Certifying the spin gap of the dication of biphenylene in the Hubbard model

The neutral parent is C₁₂H₈, with the SMILES C1=CC=C2C(=C1)C1=CC=CC=C21. Its 12 carbons, numbered in that order, have one π orbital each, and the 14 bonds are 1–2–3–4–5–6, 7–8–9–10–11–12, 1–6, 4–12, 5–7 and 7–12. The Hamiltonian is H = −t Σ hᵢⱼ + U Σ nᵢ↑nᵢ↓, where hᵢⱼ = Σσ (c†ᵢσ cⱼσ + h.c.) hops along a bond. Here t = 1 and U = 2, so energies are in units of t.

For 10 π electrons in this finite lattice model, E(S) is the lowest energy with total spin S. Which spin lies lowest, and by how much?

Bounds are rounded outwards (lower ones down, upper ones up). Gaps and percentages come from the rounded numbers.

The Hückel levels are ±2.5321, ±1.8019, ±1.3473, ±1.2470, ±0.8794 and ±0.4450, so 10 free electrons close a shell below a gap of 0.4344. Atom by atom, the frontier orbitals are (0.22, −0.22, −0.42, −0.15, 0.15, 0.42, −0.15, −0.42, −0.22, 0.22, 0.42, 0.15) at −0.8794 and (0.30, 0.30, −0.16, −0.37, −0.37, −0.16, 0.37, 0.16, −0.30, −0.30, 0.16, 0.37) at −0.4450. The table has the first four of the six possible spins.

S | multiplets | free electrons | E(S) ≤ (Lanczos vector)
0 | 169,884 | −15.62 | −12.118
1 | 283,140 | −15.18 | −11.811
2 | 141,570 | −13.49 | −10.507
3 | 30,030 | −11.26 | −9.003

The trial states suggest Δ = E(1) − E(0) ≈ 0.307, but a positive lower bound on Δ needs a lower bound on E(1) above −12.118. We minimize ⟨H⟩ over moments for which ⟨A†B⟩ is a positive semidefinite matrix, and verify the dual solution in interval arithmetic. The sector enters as ⟨A†Z⟩ = 0 for Z = Σnᵢ − 10 and the total Sᶻ − S and S⁺, which annihilate a multiplet's top state. Moments are averaged over the four permutations of the atoms that preserve H. Rung 0 draws A and B from 1, cᵢσ, nᵢ, nᵢ↑nᵢ↓, cᵢ↑cᵢ↓ and the spins Sᵢ, and each later rung adds a family, all together with adjoints, spin-rotated images and i ↔ j.

rung | added | moments | seconds | E(0) ≥ | E(1) ≥ | Δ ≥ | Δ ≤
0 | – | 144 and 255 | 0.3 | −15.616 | −15.182 | −3.064 | 3.805
1 | nᵢ↓cᵢ↑ on the 12 atoms | 198 and 363 | 0.8 | −12.836 | −12.475 | −0.357 | 1.025
2 | Sᶻᵢcⱼ↑ + S⁻ᵢcⱼ↓ on the 14 bonds | 433 and 848 | 3.4 | −12.421 | −12.136 | −0.018 | 0.610
3 | Sᶻᵢcₖ↑ + S⁻ᵢcₖ↓ on the 18 pairs i, k two bonds apart | 957 and 1992 | 19 | −12.336 | −12.069 | 0.049 | 0.525
4 | c†ⱼ↓cᵢ↑cᵢ↓ on the 14 bonds | 1502 and 3124 | 46 | −12.324 | −12.040 | 0.078 | 0.513
5 | c†ᵢσ cⱼσ′ and cᵢσ cⱼσ′ on the 14 bonds | 1738 and 3743 | 72 | −12.300 | −12.006 | 0.112 | 0.489

Rung 3 is the first to prove Δ > 0, and the last bracket is 123% as wide as the expected gap. For the other spins, rung 1 without the condition on S⁺ gives E(S) ≥ −11.355 for all S ≥ 2. So the ground state is a singlet, and these bounds put every other spin at least 0.112 higher. The differences of each rung's two lower bounds, 0.361, 0.285, 0.267, 0.284 and 0.294 from rung 1 on, are only estimates. At rung 3, a rotation-invariant mixture with only ⟨S²⟩ ≥ 2 has 957 moments and gives E(1) ≥ −12.336, a loss of 0.267. Keeping Sᶻ = 1 but dropping the condition on S⁺ gives −12.069, with no loss at these digits.

Some uncertified moments at rung 5, beside the symmetry-averaged trial states', are:

moment | S = 0, optimum | S = 0, trial | S = 1, optimum | S = 1, trial
⟨Sᶻ₁⟩ | 0.000 | 0.000 | 0.069 | 0.063
⟨Sᶻ₃⟩ | 0.000 | 0.000 | 0.104 | 0.112
⟨Sᶻ₄⟩ | 0.000 | 0.000 | 0.077 | 0.074
⟨h₁₂⟩ | 1.049 | 0.990 | 1.197 | 1.249
⟨h₁₆⟩ | 1.268 | 1.349 | 1.104 | 1.092
⟨h₃₄⟩ | 1.092 | 1.081 | 1.067 | 1.078
⟨h₄₅⟩ | 0.648 | 0.561 | 0.849 | 0.868
⟨h₄,₁₂⟩ | 0.989 | 1.058 | 0.828 | 0.825
electrons per orbital at −1.3473 | 1.904 | 1.934 | 1.873 | 1.941
electrons per orbital at −1.2470 | 1.913 | 1.936 | 1.885 | 1.937
electrons per orbital at −0.8794 | 1.702 | 1.919 | 1.084 | 1.001
electrons per orbital at −0.4450 | 0.342 | 0.077 | 0.949 | 0.985

For other values of U the first rungs give these lower bounds on Δ.

U | E(0) ≤ | E(1) ≤ | difference | rung 1 | rung 2 | rung 3
1 | −13.692 | −13.340 | 0.352 | 0.135 | 0.241 | 0.268
4 | −9.863 | −9.604 | 0.259 | −1.239 | −0.468 | −0.353
8 | −7.591 | −7.398 | 0.193 | −2.117 | −0.912 | −0.738
16 | −6.042 | −5.923 | 0.119 | −2.599 | −1.150 | −0.910